Interpolating in the repulsion: masses 3, 1 and ∞ and charges −1, −1.1 and 1.2

In the 3D continuum (ħ = 1), three particles with masses 3, 1 and ∞ and charges −1, −1.1 and 1.2 have
H = p₁²/6 + p₂²/2 + 1.1/r₁₂ − 1.2/r₁₃ − 1.32/r₂₃.
E is the bottom of the spectrum, with particle 3 fixed.

Final and intermediate bounds are rounded outwards (lower ones down, upper ones up), with their coefficients rounded in the safe direction. Gaps come from the printed bounds.

1. Bazley's bound. Without 1.1/r₁₂ the ground state is exp(−3.6r₁₃ − 1.32r₂₃), at −2.16 − 0.8712 = −3.0312, and the next level is 0.6534 higher. That alone gives E ≥ −3.0312. The bare ground state has ⟨r₁₂⟩ = 3/7.2 + 3/2.64 − (3·3.6² + 7·3.6·1.32 + 3·1.32²)/(2·4.92³) ≤ 1.229, so by Cauchy–Schwarz 1.1/r₁₂ is at least 1.1/1.229 times its projector. That lifts this one state and leaves the next level where it is.
E ≥ −3.0312 + min(1.1/1.229, 0.6534) = −2.3778. Let E(c) be the energy with c/r₁₂ as the repulsion. The same value −2.3778 already bounds E(0.804), since 0.6534·1.229 ≤ 0.804, so the rest of the repulsion has gone unused.

2. A coupling at which nothing binds. Below the threshold, the deeper atom's energy, E(c) would be an eigenvalue (HVZ theorem), with an eigenfunction ψ. Following Lieb, take the inner product of its equation with r₁₃ψ. The p₁² term is positive by Hardy's inequality, particle 2's atom minus E(c) is positive, and particle 1's attraction gives minus its coupling. Adding the same for r₂₃ψ, c⟨(r₁₃ + r₂₃)/r₁₂⟩ is less than the sum of the attractive couplings, and it is at least c by the triangle inequality. At c = 1.2 + 1.32 = 2.52 no eigenvalue can lie below the threshold, so E(2.52) = −2.16.

3. Chords. E(c) is an infimum of linear functions, so it lies above its chords. More is true: after the best dilation a state has √(−⟨H⟩) = (net attraction)/(2√(kinetic energy)), which is linear in c, so their supremum √(−E) is convex and lies below its chords.
On the chord from c = 0 to 2.52, E = E(1.1) gives the far end the weight 1.1/2.52 = 55/126:
E ≥ −(71/126)·3.0312 − (55/126)·2.16 ≥ −2.6510,
E ≥ −((71/126)·√3.0312 + (55/126)·√2.16)² ≥ −2.6329.
On the chord from c = 0.804 to 2.52, E = E(1.1) gives the far end the weight (1.1 − 0.804)/(2.52 − 0.804) = 74/429:
E ≥ −(355/429)·2.3778 − (74/429)·2.16 ≥ −2.3403,
E ≥ −((355/429)·√2.3778 + (74/429)·√2.16)² ≥ −2.3395.

4. A trial state. Any state's mean energy bounds E from above. Put r₁₂ = x + y, r₁₃ = x + z, r₂₃ = y + z, with volume r₁₂r₁₃r₂₃ dx dy dz. For the weight exp(−αx − βy − γz), let Π = αβγ. In units of 1/Π³, the overlap (the integral of 1) is 2(α + β + γ)(αβ + αγ + βγ) − 4Π, and the integral of 1/r₁₂ is 2α²β² + (α + β + γ)Π. By parts, ψ = e^(−F) has ⟨p²⟩ = ⟨∇²F⟩/2. Between two exponentials with exponents a, b and a′, b′ at a particle, its p² gives (a + b)(a′ + b′) − (ab′ + a′b)(1 − cos θ), with θ the angle there, and the integral of 1 − cos θ₁ is 4α²(β + γ). Take ψ = φ + χ/3, with φ = exp(−12r₁₃ − r₂₃) and χ = exp(2r₁₂ − 8r₁₃ − 7r₂₃).
φ² has (α, β, γ) = (24, 2, 26), Π = 1248 and overlap 2·52·724 − 4·1248 = 70304. 1/r₁₂ gives 2·48² + 64896 = 69504, 1/r₁₃ gives 2·624² + 64896 = 843648 and 1/r₂₃ gives 2·52² + 64896 = 70304.
Then p₁² gives 12·843648 = 10123776 and p₂² gives 70304. The kinetic energy is (1/6)·10123776 + (1/2)·70304 = 1722448 and the net attraction is −1.1·69504 + 1.2·843648 + 1.32·70304 = 1028724.48.
φχ has (α, β, γ) = (18, 6, 28), Π = 3024 and overlap 2·52·780 − 4·3024 = 69024. 1/r₁₂ gives 2·108² + 157248 = 180576, 1/r₁₃ gives 2·504² + 157248 = 665280 and 1/r₂₃ gives 2·168² + 157248 = 213696. The three 1 − cos θ give 44064, 6624 and 75264.
Then p₁² gives 72·69024 + 24·44064 = 6027264 and p₂² gives 5·69024 + 2·6624 = 358368. The kinetic energy is (1/6)·6027264 + (1/2)·358368 = 1183728 and the net attraction is −1.1·180576 + 1.2·665280 + 1.32·213696 = 881781.12.
χ² has (α, β, γ) = (12, 10, 30), Π = 3600 and overlap 2·52·780 − 4·3600 = 66720. 1/r₁₂ gives 2·120² + 187200 = 216000, 1/r₁₃ gives 2·360² + 187200 = 446400 and 1/r₂₃ gives 2·300² + 187200 = 367200.
Then p₁² gives −2·216000 + 8·446400 = 3139200 and p₂² gives −2·216000 + 7·367200 = 2138400. The kinetic energy is (1/6)·3139200 + (1/2)·2138400 = 1592400 and the net attraction is −1.1·216000 + 1.2·446400 + 1.32·367200 = 782784.
Relative to φ², the other two have the weights (2/3)·(26/63)³ ≈ 0.04686052 and (1/9)·(26/75)³ ≈ 0.004629070. The sums are about 73847.352 for the norm, 1785289.4 for the kinetic energy and 1073668.8 for the attraction.
Multiplying the exponents by λ gives ⟨H⟩ ≤ 24.1755λ² − 14.5390λ. At λ ≈ 0.3007, E ≤ −14.5390²/(4·24.1755) ≤ −2.1859.

Result: −2.3395 ≤ E ≤ −2.1859. Relative to the threshold's magnitude, 2.16, the gaps are 39.1% (no repulsion), 8.9% (Bazley), 21.5% (chord from 0), 20.7% (its square-root form), 7.1% (chord from 0.804) and 7.1% (square-root chord from 0.804). A large basis gives −2.1889 (uncertified), 0.1506 above the lower bound and 0.003 below the upper. The last particle's binding energy is between 0.0259 and 0.1795.